Replacing an exponential by a rational function for a Gaussian well in two dimensions

(a) A particle in two dimensions has H = −∇² + V with V = −150e^(−r²) (ħ²/2m = 1). E₀ is its lowest energy. Enclose E₀ using only rational arithmetic for the lower bound.
(b) E₀ is its lowest energy with angular momentum ℓ = 2. The rest is as in (a).

Bounds are rounded outwards (lower ones down, upper ones up). Gaps and percentages come from the rounded numbers as printed.

(a) The ground state has no node, so work among radial states. Here ∇²ψ = ψ″ + ψ′/r, with weight r.

For real W(r), integrating ‖ψ′ + Wψ‖² by parts gives H = A†A + U, with A = d/dr + W and U = V + div W − W², where div W = W′ + W/r (it is enough to treat ψ that vanish near r = 0). As A†A ≥ 0, E₀ ≥ inf U, and a number lies under U if the difference can be written with no negative term. Cutting the series of e^(r²) makes the well deeper, so V may be replaced by a rational function under it.

With V ≥ −150/(1 + r²) and W = 45r/(2(r² + 2)),
  div W − W² = −45(45r² − 8)/(4(r² + 2)²)
  (r² + 1)(r² + 2)²(U + 255/2) = 255r⁶/2 − 75r⁴/4 + 15r²/4 = (255/2)r²(r² − 5/68)² + 1665r²/544 ≥ 0
so E₀ ≥ −255/2 = −127.5.

With V ≥ −150/(1 + r² + r⁴/2) and W = 47r/(2(r² + 2)),
  div W − W² = −47(47r² − 8)/(4(r² + 2)²)
  (r² + 2)²(r⁴ + 2r² + 2)(U + 127) = 127r⁸ + 839r⁶/4 + 935r⁴/2 − 169r²/2 + 4 = (28561/64)(r² − 16/169)² + 127r⁸ + 839r⁶/4 + 1359r⁴/64 ≥ 0
so E₀ ≥ −127.

Upper bound. With the true V, ψ = e^(−ar²/2) has ⟨H⟩ = a − 150(a/(a + 1)), least near a = 11.2. For a = 11, E₀ ≤ 11 − 150(11/12) = −253/2 = −126.5.

So −127.00 ≤ E₀ ≤ −126.50, a gap of 4.5% of the kinetic energy (11.2). Numerically (uncertified) E₀ ≈ −126.515. On the same scale the lower bounds −127.50 and −127.00 miss it by 8.8% and 4.3%, and the upper by 0.13%.

(b) Writing ψ = r²e^(2iθ)f(r) makes f a radial function in 6 dimensions, with ∇²f = f″ + 5f′/r and weight r⁵.

For real W(r), integrating ‖f′ + Wf‖² by parts gives H = A†A + U, with A = d/dr + W and U = V + div W − W², where div W = W′ + 5W/r (it is enough to treat f that vanish near r = 0).

With V ≥ −150/(1 + r²) and W = 21r/(r² + 2),
  div W − W² = −21(17r² − 12)/(r² + 2)²
  (r² + 1)(r² + 2)²(U + 177/2) = 177r⁶/2 − 129r⁴/2 + 3r² + 6 = (r² − 1/2)²(177r²/2 + 24) + 39r²/8 ≥ 0
so E₀ ≥ −177/2 = −88.5.

With V ≥ −150/(1 + r² + r⁴/2) and W = 47r/(2(r² + 2)),
  div W − W² = −141(13r² − 8)/(4(r² + 2)²)
  (r² + 2)²(r⁴ + 2r² + 2)(U + 253/3) = 253r⁸/3 + 191r⁶/4 + 1477r⁴/6 − 1219r²/6 + 116/3 = (r² − 1/3)²(253r⁴/3 + 3743r²/36 + 2467/9) + 32(r² − 1/2)² + 7r²/324 + 17/81 ≥ 0
so E₀ ≥ −253/3 > −84.34.

With V ≥ −150/(1 + r² + r⁴/2 + r⁶/6) and W = 23r/(r² + 2),
  div W − W² = −23(19r² − 12)/(r² + 2)²
  (r² + 2)²(r⁶ + 3r⁴ + 6r² + 6)(U + 84) = 84r¹⁰ + 151r⁸ + 813r⁶ + 834r⁴ − 534r² + 72 = (r² − 1/4)²(84r⁶ + 193r⁴ + 672r² + 1152) + 929r⁶/4 + 95r⁴/16 ≥ 0
so E₀ ≥ −84.

Upper bound. With the true V, f = e^(−ar²/2) has ⟨H⟩ = 3a − 150(a/(a + 1))³, least near a = 10.1. For a = 10, E₀ ≤ 30 − 150(10/11)³ < −82.69.

So −84.00 ≤ E₀ ≤ −82.69, a gap of 4.3% of the kinetic energy (30.3). Numerically (uncertified) E₀ ≈ −82.775. On the same scale the lower bounds −88.50, −84.34 and −84.00 miss it by 19%, 5.2% and 4.0%, and the upper by 0.28%.